Bounds on the spread of a 4σ hole in HCCLi

HCCLi is linear, in the order H–C–C′–Li along z. It has C–H = 1.08 Å, C–C′ = 1.23 Å and C′–Li = 1.88 Å. Ĥ is the Coulomb Hamiltonian of 10 electrons (6 more are frozen) in 9 orbitals: 4σ² 5σ² 6σ² 1π⁴ of Hartree–Fock (RHF) in cc-pVDZ, and the span of their 4 most occupied MP2 natural virtuals. Its rounded integrals define a finite-basis problem, not the continuum one. Energies are in eV, with totals counted from E(RHF) = −83.701 Eh. The Fock levels are 4σ −25.35 (47% on C), 5σ −17.81 (56% on C), 6σ −11.40 (75% on C′), 1π −8.65 (52% on C), 2π 10.28 (51% on C′), 7σ 16.10 and 8σ 23.31 (49% on C). Percentages are uncertified weights of orbitals on atoms and, below, of vectors in excitations i → a of the RHF determinant (only the largest are listed).

ψ is the lowest of 1436 ¹A₁ states (in C₂v). An electron is suddenly removed from 4σ. Bound the probability F(t) that the ion is left less than t above ψ, from k Lanczos steps on the normalized hole state. Their diagonal and off-diagonal elements a_k and b_k are fixed by its first 2k energy moments (ψ comes from an untimed, verified diagonalization). Bounds are rounded outwards. Widths are taken from the printed bounds; other table entries, intermediate steps and diagnostics use unrounded values.

The 4σ spin orbital has occupation 0.9935, and its hole spreads over 2308 ²A₁ states with mean a₁ = 25.711, against Koopmans' 25.35. The variance, b₁² = 5.648², is 36% 4σ 6σ → 7σ, 17% 5σ 1π → 2π and 13% 4σ 5σ → 8σ. By Cantelli, F(18) ≤ 5.648²/(5.648² + 7.711²) ≈ 0.350 and F(42) ≥ 16.289²/(5.648² + 16.289²) ≈ 0.892.

With a₂ = 41.361 and b₂ = 14.529, the orthonormal polynomials at t = 30 are p₁ = 4.289/5.648 = 0.7594 and p₂ = (−11.361×0.7594 − 5.648)/14.529 = −0.9826. So a line at 30 can hold at most 1/(1 + 0.7594² + 0.9826²) ≈ 0.394. It does so when the Lanczos matrix is extended to 3×3 with the diagonal element 30 − 14.529×0.7594/(−0.9826) ≈ 41.2, which gives the rounded weights 0.5893 at 21.9, 0.3934 at 30 and 0.0174 at 56.4. By the Chebyshev–Markov–Stieltjes inequalities, its weight below t, without and with that line, encloses the true one: F(30) is in [0.589, 0.983]. No gap is needed.

The chain goes on with (a, b) = (46.5, 23.3), (65.8, 26.2), …, and 32 steps take 210 ms. The table bounds F(t), and its last row the most that any cell of a fine partition of the energy axis can hold:
t | k = 1 | k = 2 | k = 4 | k = 8 | k = 16 | k = 32
18 | [0, 0.350] | [0, 0.164] | [0, 0.115] | [0, 0.095] | [0.001, 0.059] | [0.001, 0.057]
22 | [0, 0.699] | [0, 0.600] | [0, 0.573] | [0.010, 0.491] | [0.053, 0.377] | [0.058, 0.151]
24 | [0, 0.917] | [0, 0.916] | [0.034, 0.842] | [0.070, 0.771] | [0.177, 0.618] | [0.399, 0.422]
26 | [0.002, 1] | [0.131, 0.967] | [0.204, 0.946] | [0.256, 0.925] | [0.364, 0.837] | [0.406, 0.671]
28 | [0.140, 1] | [0.402, 0.977] | [0.441, 0.969] | [0.519, 0.958] | [0.615, 0.947] | [0.813, 0.916]
30 | [0.365, 1] | [0.589, 0.983] | [0.632, 0.976] | [0.723, 0.964] | [0.848, 0.951] | [0.888, 0.939]
34 | [0.682, 1] | [0.766, 0.993] | [0.826, 0.983] | [0.883, 0.971] | [0.925, 0.959] | [0.941, 0.952]
42 | [0.892, 1] | [0.893, 1] | [0.930, 0.995] | [0.943, 0.988] | [0.951, 0.980] | [0.956, 0.973]
any one line | ≤ 1 | ≤ 0.95 | ≤ 0.83 | ≤ 0.73 | ≤ 0.50 | ≤ 0.45

Diagonalization (uncertified) finds the main lines 0.057 at 18.01 (74% 6σ 1π → 2π), 0.34 at 22.20 (48% 5σ 1π → 2π), 0.041 at 25.44 (41% 6σ 1π → 2π) and 0.41 at 26.61 (39% 4σ hole). The widest interval left, at t = 26, is 0.56 eV from the line at 25.44. At k = 32, the moments prove that no state of the ion holds half of the 4σ hole, so the orbital picture fails for it.

For each hole, the same bounds on F at a window's two ends bound the weight in it:
hole | occupation | a₁ | b₁ | k | heaviest Ritz line | window | weight in it
4σ | 0.994 | 25.71 | 5.65 | 32 | 0.380 at 26.85 | 25 to 29 | [0.408, 0.523]
5σ | 0.996 | 17.95 | 6.10 | 32 | 0.815 at 15.94 | 14 to 18 | [0.814, 0.879]
6σ | 0.989 | 11.74 | 6.27 | 32 | 0.908 at 10.05 | 8 to 12 | [0.907, 0.908]
1π | 0.970 | 9.60 | 4.17 | 32 | 0.967 at 8.87 | 7 to 11 | [0.966, 0.968]